A ring of 24 squares around 1/3 of a flux quantum

· A B C D ·
· E F G H I
J K L M N O
P Q ○ R S ·
T U V W X ·

A flux f = 1/3 threads the hole ○, and the lettered unit squares are field-free, with Neumann walls. Bound the lowest eigenvalue λ₁ of the continuum magnetic Laplacian.

Bounds, including those on the difference between two levels, are rounded outwards (lower ones down, upper ones up). Gaps and that difference come from the printed bounds.

For an upper bound, let ψ have constant modulus, and let its phase change only across the strips from the hole to the outside: V of length 1; PQ and RS of length 2; BFL of length 3. They add like resistors, to Σ1/length = 7/3, so λ₁ ≤ (2π/3)²/(24×7/3) ≤ 0.0784.

From below, split ψ into its means on the squares and a remainder, which costs at least π². That gives 1/λ₁ ≤ 1/a + 1/π², where a is the lowest level of the squares' graph Laplacian, with the phase 2π/3 on UV. Less 0.0281, that matrix has these Gaussian pivots:

square | neighbours | diagonal | pivot
A | B E | 1.9719 | 1.972
B | A C F | 2.9719 | 2.465
C | B D G | 2.9719 | 2.566
D | C H | 1.9719 | 1.582
E | A F K | 2.9719 | 2.340
F | B E G L | 3.9719 | 2.822
G | C F H M | 3.9719 | 2.928
H | D G I N | 3.9719 | 2.752
I | H O | 1.9719 | 1.608
J | K P | 1.9719 | 1.972
K | E J L Q | 3.9719 | 2.898
L | F K M | 2.9719 | 1.986
M | G L N R | 3.9719 | 2.743
N | H M O S | 3.9719 | 2.907
O | I N | 1.9719 | 0.757
P | J Q T | 2.9719 | 2.332
Q | K P U | 2.9719 | 1.775
R | M S W | 2.9719 | 2.399
S | N R X | 2.9719 | 1.581
T | P U | 1.9719 | 1.356
U | Q T V | 2.9719 | 1.072
V | U W | 1.9719 | 1.039
W | R V X | 2.9719 | 1.497
X | S W | 1.9719 | 0.0025

All 24 are positive, so a > 0.0281 and λ₁ ≥ 0.0280. On Crouzeix–Raviart triangles of diameter h:

h | edges | Liu's bound | linear Ritz | gap/Ritz | time
1 | 157 | 0.0304 | 0.0380 | 20% | 30 ms
1/2 | 602 | 0.0323 | 0.0354 | 8.8% | 40 ms
1/4 | 2356 | 0.0332 | 0.0345 | 3.8% | 0.1 s
1/8 | 9320 | 0.03355 | 0.03403 | 1.4% | 0.4 s

Given Liu's bound on a higher level, Lehmann–Goerisch with quartic elements encloses two.

f | graph bound | given | λ₁ | λ₂ | strips' bound
1/16 | 0.00110 | λ₃ ≥ 0.413 | 0.001351 to 0.001352 | 0.2684 to 0.2685 | π²/3584 ≤ 0.00276
1/8 | 0.00442 | λ₃ ≥ 0.429 | 0.005348 to 0.005349 | 0.2538 to 0.2539 | π²/896 ≤ 0.0111
1/4 | 0.0168 | λ₃ ≥ 0.473 | 0.02034 to 0.02035 | 0.2133 to 0.2135 | π²/224 ≤ 0.0441
1/3 | 0.0280 | λ₃ ≥ 0.505 | 0.03378 to 0.03379 | 0.1863 to 0.1864 | π²/126 ≤ 0.0784
3/8 | 0.0336 | λ₃ ≥ 0.52 | 0.04053 to 0.04054 | 0.1746 to 0.1747 | 9π²/896 ≤ 0.0992
7/16 | 0.0407 | λ₃ ≥ 0.54 | 0.04884 to 0.04885 | 0.1613 to 0.1614 | 7π²/512 ≤ 0.135
1/2 | 0.0435 | λ₃ ≥ 0.549 | 0.05218 to 0.05220 | 0.1563 to 0.1564 | π²/56 ≤ 0.177

At f = 1/2 they avoid crossing by 0.104 to 0.105, and the lower quartic state has these probabilities, in percent and uncertified:

  · 5.9 6.2 6.5 6.8   ·
  · 5.0 5.5 6.0 6.3 6.6
2.9 3.5 4.5 4.9 5.4 6.2
2.0 1.8   ○ 3.3 4.0   ·
1.3 0.6 0.2 1.7 2.9   ·